Making a bootstrap see the offset charge of a loop of four Josephson junctions

Superconducting islands 1, 2 and 3 and the ground, 0, are joined by the junctions 1–2, 1–3 (flux phase π), 2–0 and 3–0. A junction of the default area, 1, has capacitance C and Josephson energy 3, in units of e²/2C. H = 4(n − g)ᵀc⁻¹(n − g) + V, where c is the capacitance matrix in units of C, nⱼ = −i ∂/∂φⱼ counts Cooper pairs, with no cut-off, the offset charges are g = (0.5, 0, 0.5), and
  V = −3 cos φ₂ − 3 cos φ₃ + 3 cos(φ₁ − φ₃) − 3 cos(φ₁ − φ₂).
Bound the ground energy E₀.

Bounds, including those on ε and the shift, are rounded outwards (lower ones down, upper ones up). Gaps and percentages come from the printed numbers.

Here c = [2, −1, −1; −1, 2, 0; −1, 0, 2], so the charging energy at g = 0 is 4n₁² + 4n₁n₂ + 4n₁n₃ + 3n₂² + 2n₂n₃ + 3n₃². With the offsets it is 4n₁² + 4n₁n₂ + 4n₁n₃ + 3n₂² + 2n₂n₃ + 3n₃² − 6n₁ − 3n₂ − 5n₃ + 2.75. With uⱼ = exp(iφⱼ), n − g has the same commutators as n, so squares alone can't prove more than the ground energy at g = 0. But charges are integers, which makes each of these products P nonnegative:
  n₁(n₁ − 1), n₂(n₂ − 1), n₃(n₃ − 1), (n₁ + n₂)(n₁ + n₂ − 1), (n₁ + n₃ − 1)(n₁ + n₃ − 2), (n₂ + n₃)(n₂ + n₃ − 1), (n₁ − n₃)(n₁ − n₃ − 1), (n₁ − n₂)(n₁ − n₂ − 1), (n₂ − n₃)(n₂ − n₃ + 1), (n₁ + n₂ + n₃ − 1)(n₁ + n₂ + n₃ − 2)

The bound that ignores the offset is min ε, where ε is the local energy of any exp F at g = 0. Take
  F = 0.5 cos φ₂ + 0.5 cos φ₃ − 0.5 cos(φ₁ − φ₃) + 0.5 cos(φ₁ − φ₂)
  ∂₁F = 0.5 sin(φ₁ − φ₃) − 0.5 sin(φ₁ − φ₂)
  ∂₂F = −0.5 sin φ₂ + 0.5 sin(φ₁ − φ₂)
  ∂₃F = −0.5 sin φ₃ − 0.5 sin(φ₁ − φ₃)
  ε = −1.5 − 1.5 cos φ₂ − 1.5 cos φ₃ + 1.5 cos(φ₁ − φ₃) − 1.5 cos(φ₁ − φ₂) + 0.375 cos 2φ₂ + 0.25 cos(φ₂ + φ₃) + 0.375 cos 2φ₃ − 0.25 cos(φ₁ + φ₂ − φ₃) − 0.25 cos(φ₁ − 2φ₃) + 0.25 cos(φ₁ − φ₂ + φ₃) + 0.25 cos(φ₁ − 2φ₂) + 0.375 cos(2φ₁ − 2φ₃) − 0.25 cos(2φ₁ − φ₂ − φ₃) + 0.375 cos(2φ₁ − 2φ₂)
A sum of squares proves ε ≥ −4.4, so E₀ ≥ −4.4. On the charge states (0, −1, 1), (0, 0, 1), (0, 0, 2), (1, 0, 0), (1, 1, 0), (2, −1, 0),
  H = [4.75, −1.5, 0, 0, 0, 0; −1.5, 0.75, −1.5, 1.5, 0, 0; 0, −1.5, 4.75, 0, 0, 0; 0, 1.5, 0, 0.75, −1.5, −1.5; 0, 0, 0, −1.5, 4.75, 0; 0, 0, 0, −1.5, 0, 4.75],
and the vector (−0.24, −1, −0.24, 1, 0.24, 0.24) gives E₀ ≤ −1.4.

Level L imposes ⟨O†O⟩ ≥ 0 on products of up to L of V's exponentials, or up to L − 1 and one charge, and ⟨O†PO⟩ ≥ 0 on products of up to L − 1. The duals are checked exactly. The gap is the distance to the best upper bound, relative to the shift E₀(g) − E₀(0) ≈ 0.232.

L | free moments | lower bound without P | with P | gap | seconds
1 | 38 | −4.51 | −4.51 | 5.2 | 0.08
2 | 340 | −3.6043 | −3.4455 | 0.58 | 9

A trial state with all |nⱼ| ≤ 9 gives E₀ ≤ −3.31. At g = 0, the last bound without P and a similar trial state put E₀(0) in [−3.6043, −3.5420], so the shift lies in [0.096, 0.295]. At level 2 the heaviest term with P is about 0.42 O†PO, with P = n₁(n₁ − 1) and O ≈ 1 + 0.1u₂ + 0.1u₃ + 0.1u₃⁻¹ + 0.1u₂⁻¹ + 0.2u₁u₃⁻¹ − 0.2u₁u₂⁻¹ − 0.2u₁⁻¹u₂ + 0.2u₁⁻¹u₃, rounded to tenths and without any smaller terms.

kept at level 2 (selected cases) | lower bound | part of the full gain
no P | −3.6043 | 0%
only ⟨P⟩ ≥ 0 | −3.6043 | 0%
only single islands' P | −3.4766 | 80.4%
only P = n₁(n₁ − 1) | −3.5295 | 47.1%
only P = n₂(n₂ − 1) | −3.6043 | 0%
only P = n₃(n₃ − 1) | −3.5295 | 47.1%
only P = (n₁ + n₂)(n₁ + n₂ − 1) | −3.5295 | 47.1%
only P = (n₁ + n₃ − 1)(n₁ + n₃ − 2) | −3.6043 | 0%
only P = (n₂ + n₃)(n₂ + n₃ − 1) | −3.6039 | 0.3%
only P = (n₁ + n₂ + n₃ − 1)(n₁ + n₂ + n₃ − 2) | −3.6043 | 0%
everything | −3.4455 | 100%

The last optimum without P has ⟨n⟩ = g, and its least ⟨P⟩ is ⟨(n₁ + n₂)(n₁ + n₂ − 1)⟩ = 0.032, so ⟨P⟩ ≥ 0 by itself doesn't exclude it.

As the first offset varies, with the products P shifted to follow it:

g₁ | E₀, from level 2 and a trial state
0 | [−3.45, −3.31]
0.1 | [−3.46, −3.31]
0.2 | [−3.48, −3.31]
0.3 | [−3.48, −3.31]
0.4 | [−3.46, −3.31]